The saturation field of the spin-5/2 XXZ chain with biquadratic exchange

Each site n ∈ ℤ has a spin Sₙ of length 5/2 (ħ = 1), and

H = H₀ − h Sᶻ_total, with H₀ = Σₙ [SˣₙSˣₙ₊₁ + SʸₙSʸₙ₊₁ + 2 SᶻₙSᶻₙ₊₁ − 0.2 (Sₙ·Sₙ₊₁)²].

Bracket h_sat, the least h at which the polarized state is a ground state.

Bounds, and their ratios to the one-magnon threshold h₁, are rounded outwards (lower ones down, upper ones up). Those ratios and the excesses come from the printed numbers.

The polarized state has ⟨H₀⟩ = 2 × 25/4 − 0.2 × 625/16 = 4.6875 per site. A magnon (one spin lowered by a step) of momentum k costs h + T(k), with T(k) = −2.5 − 2.5 cos k.

With u = cos k, h + T = h − 2.5u − 2.5. This is h − 5 at k = 0 and h at k = π. Over all k, the largest root in h occurs at k = 0. Below it a magnon lowers the energy, so h_sat ≥ h₁ = 5, where h + T = −2.5(u − 1).

N magnons that change H₀ by E prove h_sat ≥ −E/N. A site named twice is lowered twice. On Bloch sums of the magnon pairs S₁S₁, S₁S₂, S₁S₃ and S₁S₄ with momentum 0, H₀ changes by [[−13, 0.6√10, 0, 0], [0.6√10, −7.7, −2.5, 0], [0, −2.5, −5, −2.5], [0, 0, −2.5, −5]], with lowest level at most −13.6913, so h_sat ≥ 6.8456, above h₁. Each row below limits the span from the first magnon to the last, in sites, which cramps the larger N.

N | greatest span | states | momentum | mean span | h_sat ≥ | above h₁?
2 | 48 | 49 | 0 | 0.1 | 6.8460 | yes
3 | 24 | 325 | π | 0.5 | 9.1850 | yes
4 | 12 | 455 | 0 | 0.5 | 10.8226 | yes
5 | 8 | 495 | π | 0.4 | 11.7794 | yes
6 | 6 | 461 | π | 3.5 | 10.5868 | yes

The five magnons favour S₁S₁S₁S₁S₁ (66%), S₁S₁S₁S₁S₂ (11%) and S₁S₂S₂S₂S₂ (11%), with the rest spread over other configurations.

From above, H is the sum of the translates of

K = Sˣ₁Sˣ₂ + Sʸ₁Sʸ₂ + 2 Sᶻ₁Sᶻ₂ − (1/5) (S₁·S₂)² − h[(1/2) (Sᶻ₁ + Sᶻ₂)],

whose polarized state lies below all its states with 1, 2, 3 and 4 magnons beyond h ≈ 5.000, 7.341, 11.391 and 12.9851 respectively (no larger number needs more than the highest of these), so h_sat ≤ 12.986. Longer runs of sites, and added terms that cancel between translates, give these upper bounds:

cluster | equal shares | best terms added | excess over 11.7794 | time
S₁S₂ | 12.986 | 12.986 | 10% | 0.1 s
S₁S₂S₃ | 17.272 | 12.109 | 2.8% | 0.3 s

So 11.7794 ≤ h_sat ≤ 12.109, which is 2.3 to 2.5 times h₁. The lower bound comes from the row with N = 5 and greatest span 8, and the upper from the row S₁S₂S₃, by separate certificates that are not printed.

With coupling g on (Sₙ·Sₙ₊₁)², and 2, 3 and 4 magnons kept within spans of only 32, 16 and 10 sites, which can understate or hide their binding:

g | h₁ | reached at | from 2 to 4 magnons | best upper bound on S₁S₂S₃
−0.1 | 7.5 | k = π | 11.0386 (N = 4) | 11.5150
−0.3 | 5 | k = 0 | 10.7203 (N = 4) | 12.7558
−0.4 | 5 | k = 0 | 10.6458 (N = 4) | 13.4838
−0.6 | 5 | k = 0 | 10.5291 (N = 4) | 15.0445
−0.8 | 5 | k = 0 | 10.4313 (N = 4) | 16.6441